A copper complex with 3 nuclei, in a field

An electron spin 1/2 has H = 30 Sᶻ + Σ A S·I (model values, MHz) with 1 × ⁶³Cu (I = 3/2, A = 5) and 2 × ¹⁴N (I = 1, A = −4). Bound the lowest energy E at M = Sᶻ + Σ Iᶻ = 0 and 2.

Bounds are rounded outwards (lower ones down, upper ones up), and the pieces' minima and the coefficients in Hψ/ψ are rounded down. Gains and percentages come from the printed bounds.

A star of bonds has no sign problem, so by Perron–Frobenius each group's total spin K is maximal in the lowest state, K = (3/2, 2). Give each a piece A S·K + βSᶻ − μm, with m = Sᶻ + Kᶻ. These sum to H − μM if Σβ = 30 + μ, and then E ≥ μM + the sum of their minima. Their lower Breit–Rabi levels are −A/4 − μm − ½√(A²(K+½)² + 2Aβm + β²), or AK/2 ± β/2 − μm in the stretched states m = ±(K+½). With μ = 0, β = (30, 0) gives E ≥ −19.278 − 4.000 = −23.278 at every M.

Barta's bound is E ≥ min Hψ/ψ for any ψ > 0, with the off-diagonal elements made negative. View a group as 2K qubits with n up, and take ψ = Π zⁿ. To the diagonal energy, flip-flops add −Σ|A|z(2K − n)/2 with the electron up, and −Σ|A|n/(2z) with it down.

M = 0. The basis state Sᶻ = −1/2, Kᶻ = (3/2, −1) gives E ≤ −(30 + 5×3/2 + 4×1)/2 = −20.75. With μ = 1.4 the minima are:
  A = 5, β = 17, at m = 1: −1.25 − 1.4 − ½√(10² + 170 + 17²) ≥ −14.472
  A = −4, β = 14.4, at m = −3/2: 1 + 2.1 − ½√(10² + 172.8 + 14.4²) ≥ −7.857
So E ≥ −14.472 − 7.857 = −22.329. With z = (3.4, 3.4), Hψ/ψ is at least:
  electron up, Σn = 3: −37.45 + 11n₁ + 4.8n₂, least at (0, 3): −23.05
  electron down, Σn = 4: −15.25 − 3.236n₁ + 1.411n₂, least at (3, 1): −23.547
So E ≥ −23.547 by Barta. Diagonalizing 8 states certifies [−21.65030, −21.65029], with ⟨Kᶻ⟩ ≈ (1.47, −0.99).

M = 2. The basis state Sᶻ = −1/2, Kᶻ = (3/2, 1) gives E ≤ −(30 + 5×3/2 − 4×1)/2 = −16.75. With μ = 2 the minima are:
  A = 5, β = 11, at m = 1: −1.25 − 2 − ½√(10² + 110 + 11²) ≥ −12.347
  A = −4, β = 21, at m = 1/2: 1 − 1 − ½√(10² − 84 + 21²) ≥ −10.689
So E ≥ −12.347 − 10.689 + 4 = −19.036. With z = (5.69, 9.36), Hψ/ψ is at least:
  electron up, Σn = 5: −102.305 + 16.725n₁ + 16.72n₂, least at (1, 4): −18.7
  electron down, Σn = 6: −15.25 − 2.94n₁ + 1.786n₂, least at (3, 3): −18.712
So E ≥ −18.712 by Barta. Diagonalizing 5 states certifies [−18.04806, −18.04805], with ⟨Kᶻ⟩ ≈ (1.46, 1.00).

Each bound's distance from the upper end of E's enclosure, relative to that end's gain below the basis state. The last two bounds optimize a log ψ that is quadratic in the n's:
M | gain | pieces | Barta | quadratic, lower | quadratic, upper
0 | 0.90029 | 75% | 211% | −21.869 (24%) | −21.64969 (0.067%)
2 | 1.29805 | 76% | 51% | −18.04806 (<0.01%) | −18.04805 (<0.01%)